Randomly cut springs in a harmonic plaquette square lattice: the zero-point energy

Atoms of mass 1 on the infinite plaquette square lattice (disjoint 2×2 plaquettes, joined by link bonds) have one displacement x each. A site has 2 plaquette bonds and 2 link bonds. A bond costs ½K(x_i − x_j)², with K = 2 (plaquette) and 1 (link). Independently, with probability 1/3, each plaquette bond is removed.
Bound the quantum ground-state energy per atom, e, with ħ = 1.

Bounds and ranges, including those in percent, are rounded outwards (lower ends down, upper ends up). Gaps and other percentages come from the printed bounds.

Let ξ = 1 or 0 be the factor on a plaquette bond's stiffness, so that ξ_k = ⟨ξᵏ⟩ = 2/3 for every k ≥ 1. With D the force-constant matrix in mass-weighted coordinates, e = ½ tr √D per atom. This is 1.16678 to 1.16683 if every ξ = 1, and 0.60355 to 0.60356 if every ξ = 0. It is jointly concave in the ξ's and, as a trace norm, jointly convex in their square roots. By Jensen's inequality, the uniform crystal with ξ = 2/3 gives e ≤ 1.034, and that with ξ = 4/9 = ⟨√ξ⟩² gives e ≥ 0.930. Raising one ξ lowers D^(−1/2), and with it the slope of e in any other, so e is also concave in the probability. Two pure domains thus give e ≥ 2/3 × 1.16678 + 1/3 × 0.60355 ≥ 0.979.

At most μ₀ = 1 mode per atom can have ω > 0. The moments μ_k = tr Dᵏ per atom are sums over closed walks on the springs. Staying on one has the weight K(1/m_i + 1/m_j), and stepping to another at the same atom ±K/m. Using one plaquette bond j times brings a factor ξ_j:
μ₁ = 2 + 4ξ₁ = 14/3
μ₂ = 6 + 16ξ₁ + 16ξ₂ + 8ξ₁² = 278/9
μ₃ = 20 + 72ξ₁ + 96ξ₂ + 48ξ₁² + 64ξ₃ + 96ξ₁ξ₂ = 716/3
μ₄ = 72 + 320ξ₁ + 512ξ₂ + 336ξ₁² + 512ξ₃ + 768ξ₁ξ₂ + 256ξ₄ + 512ξ₁ξ₃ + 288ξ₂² + 64ξ₁²ξ₂ + 32ξ₁⁴ = 162824/81

Now 2e sums ω over the modes, and μ_k sums ω²ᵏ. By Hölder's inequality, e ≤ ½√(μ₀μ₁) ≤ 1.0802 and e ≥ ½√(μ₁³/μ₂) ≥ 0.9069. Polynomials that are nonnegative for ω ≥ 0 and have no odd power beyond ω, summed over the modes, do better:
(ω − 1.5)²(ω − 3)²(ω² + 9ω + 24.75) = ω⁶ − 27ω⁴ + 379.6875ω² − 820.125ω + 501.1875 ≥ 0, so 1640.25e ≤ 501.1875μ₀ + 379.6875μ₁ − 27μ₂ + μ₃, or e ≤ 1.0229.
ω(ω − 2)²(ω − 3)²(31ω³ + 310ω² + 1111ω + 1500) = 31ω⁸ − 842ω⁶ + 8623ω⁴ − 50004ω² + 54000ω ≥ 0, so 108000e ≥ 50004μ₁ − 8623μ₂ + 842μ₃ − 31μ₄, or e ≥ 0.9781.

Such polynomials with n double roots need the moments up to μ_2n, and the best roots are Gauss nodes. The moments are exact, from an expansion in the fluctuations of ξ with the listed number of terms.
n | μ_2n/μ_(2n−1) | terms | e ≥ | e ≤ | gap/upper bound | seconds from n − 1 to n
2 | 8.42 | 48 | 0.9789 | 1.0224 | 4.3% | 0.003
3 | 9.25 | 212 | 0.9969 | 1.0140 | 1.7% | 0.004
4 | 9.72 | 873 | 1.0024 | 1.0114 | 0.89% | 0.007
5 | 10.0 | 3481 | 1.0053 | 1.0104 | 0.50% | 0.02
6 | 10.2 | 13549 | 1.0067 | 1.0099 | 0.32% | 0.07
8 | 10.5 | 196169 | 1.00800 | 1.00946 | 0.14% | 1
10 | 10.7 | 2750802 | 1.00852 | 1.00930 | 0.077% | 22
In all, 1.00852 ≤ e ≤ 1.00930.

The random mixture lies 3.00% to 3.10% above two pure domains. At other probabilities, with n = 9:
probability | μ₁ | μ₂ | e ≥ | e ≤ | excess over domains
0.1 | 5.6 | 41.28 | 1.12081 | 1.12156 | 0.92% to 1.00%
0.25 | 5 | 34.5 | 1.04956 | 1.05046 | 2.29% to 2.39%
0.5 | 4 | 24 | 0.92161 | 0.92332 | 4.1% to 4.4%
0.75 | 3 | 14.5 | 0.7768 | 0.7815 | 4.3% to 5.0%
0.9 | 2.4 | 9.28 | 0.6769 | 0.6831 | 2.5% to 3.6%